E⊗e Jahn–Teller model with spin–orbit splitting and split frequencies: which of two sectors lies lower

A doublet (σz = ±1, σ₊ = σ₋† = |↑⟩⟨↓|) couples to the two circular components a and b of an untruncated vibration. In units of a's quantum,
H = a†a + 0.5b†b + 0.5σz + 0.6(aσ₊ + a†σ₋) + 0.6(b†σ₊ + bσ₋).
E₁ is the lowest energy among the states that H connects to |0,0,↓⟩ (no quanta in a, none in b), and E₂ the same for |0,0,↑⟩. Enclose E₂ − E₁.

Bounds, which may include a small safety margin, are rounded outwards (lower ones down, upper ones up), and pivots are rounded down. Gaps come from the printed numbers.

First sector. aσ₊ annihilates |0,0,↓⟩, and b†σ₊ and a†σ₋ alternately generate |0,0,↓⟩, |0,1,↑⟩, |1,1,↓⟩, |1,2,↑⟩, |2,2,↓⟩, …. In this chain d(n) = ⟨n|H|n⟩ and β(n) = ⟨n−1|H|n⟩², counting sites from 0.
|j,j,↓⟩: d(2j) = j + 0.5j − 0.5 = 1.5j − 0.5, β(2j) = 0.36j.
|j,j+1,↑⟩: d(2j+1) = j + 0.5(j+1) + 0.5 = 1.5j + 1, β(2j+1) = 0.36(j+1).
Thus d = −0.5, 1, 1, 2.5, 2.5, 4, 4, 5.5, … and β = 0, 0.36, 0.36, 0.72, 0.72, 1.08, 1.08, 1.44, ….

Second sector. bσ₋ annihilates |0,0,↑⟩, and a†σ₋ and b†σ₊ alternately generate |0,0,↑⟩, |1,0,↓⟩, |1,1,↑⟩, |2,1,↓⟩, |2,2,↑⟩, ….
|j,j,↑⟩: d(2j) = j + 0.5j + 0.5 = 1.5j + 0.5, β(2j) = 0.36j.
|j+1,j,↓⟩: d(2j+1) = (j+1) + 0.5j − 0.5 = 1.5j + 0.5, β(2j+1) = 0.36(j+1).
Thus d = 0.5, 0.5, 2, 2, 3.5, 3.5, 5, 5, … and β = 0, 0.36, 0.36, 0.72, 0.72, 1.08, 1.08, 1.44, ….

In the first sector, ψ = (20, −8, 3, −1) has Σψ² = 474 and Σdψ² = −200 + 64 + 9 + 2.5 = −124.5, and the links subtract 2(160√0.36 + 24√0.36 + 3√0.72) ≥ 225.89, so ⟨H⟩ ≤ (−124.5 − 225.89)/474 ≤ −0.739. For any weight q > 0, a link can lower the energy by at most qψ(n)² + (β/q)ψ(n−1)², by a completed square. So H ≥ diag R, with R(n) = d(n) − q(n) − β(n+1)/q(n+1) and q(0) = 0. In the second sector, q(2j) = 1.25j and q(2j+1) = 0.9(j+1) give
R(2j) = 1.5j + 0.5 − 1.25j − 0.4 = 0.25j + 0.1,
R(2j+1) = 1.5j + 0.5 − 0.9(j+1) − 0.288 = 0.6j − 0.688.
Beyond site 3, R(n) ≥ R(5) = 0.512 ≥ x = −0.207, so there the pivots of H − x, eliminated inwards by p(n) = d(n) − x − β(n+1)/p(n+1), are at least q(n). From q(4) = 2.5, rounding down:
p(3): 2.207 − 0.72/2.5 → 1.919
p(2): 2.207 − 0.72/1.919 → 1.831
p(1): 0.707 − 0.36/1.831 → 0.51
p(0): 0.707 − 0.36/0.51 → 0.001
All are positive, so E₂ ≥ −0.207 > −0.739 ≥ E₁.

Conversely, for E₂, ψ = (9, −10, 3, −1) has Σψ² = 191 and Σdψ² = 40.5 + 50 + 18 + 2 = 110.5, and the links subtract 2(90√0.36 + 30√0.36 + 3√0.72) ≥ 149.09, so ⟨H⟩ ≤ (110.5 − 149.09)/191 ≤ −0.202. For E₁, q(2j) = 1.25j and q(2j+1) = 1.25(j+1) give
R(2j) = 1.5j − 0.5 − 1.25j − 0.288 = 0.25j − 0.788,
R(2j+1) = 1.5j + 1 − 1.25(j+1) − 0.288 = 0.25j − 0.538.
Beyond site 3, R(n) ≥ R(4) = −0.288 ≥ x = −0.741, and from q(4) = 2.5:
p(3): 3.241 − 0.72/2.5 → 2.953
p(2): 1.741 − 0.72/2.953 → 1.497
p(1): 1.741 − 0.36/1.497 → 1.5
p(0): 0.241 − 0.36/1.5 → 0.001
Hence 0.532 ≤ E₂ − E₁ ≤ −0.202 + 0.741 = 0.539.

With more digits, and the two gaps' sum relative to the splitting of about 0.535:
last site kept | E₁ | E₂ | both gaps/splitting | decided | time
1 | [−0.747, −0.710] | [−0.27, −0.09] | 0.41 | yes | 6 ms
2 | [−0.7411, −0.7355] | [−0.208, −0.187] | 0.050 | yes | 6 ms
3 | [−0.74009, −0.73962] | [−0.2064, −0.2035] | 0.0063 | yes | 6 ms
4 | [−0.740007, −0.739969] | [−0.20555, −0.20530] | 5.4e-4 | yes | 7 ms
5 | [−0.7400004, −0.7399983] | [−0.205488, −0.205472] | 3.4e-5 | yes | 6 ms
So 0.534510 ≤ E₂ − E₁ ≤ 0.534529 from the last row, against 1 without the coupling. The last row's upper states have ⟨a†a⟩ ≈ 0.0236, ⟨b†b⟩ ≈ 0.160 and ⟨σz⟩ ≈ −0.727, against ⟨a†a⟩ ≈ 0.620, ⟨b†b⟩ ≈ 0.0689 and ⟨σz⟩ ≈ −0.102 (uncertified).

With the couplings scaled by λ:
λ | E₂ − E₁
0.25 | [0.857, 0.858]
0.5 | [0.732, 0.733]
0.75 | [0.625, 0.626]
1 | [0.534, 0.535]
1.25 | [0.460, 0.461]
1.5 | [0.401, 0.402]
2 | [0.321, 0.322]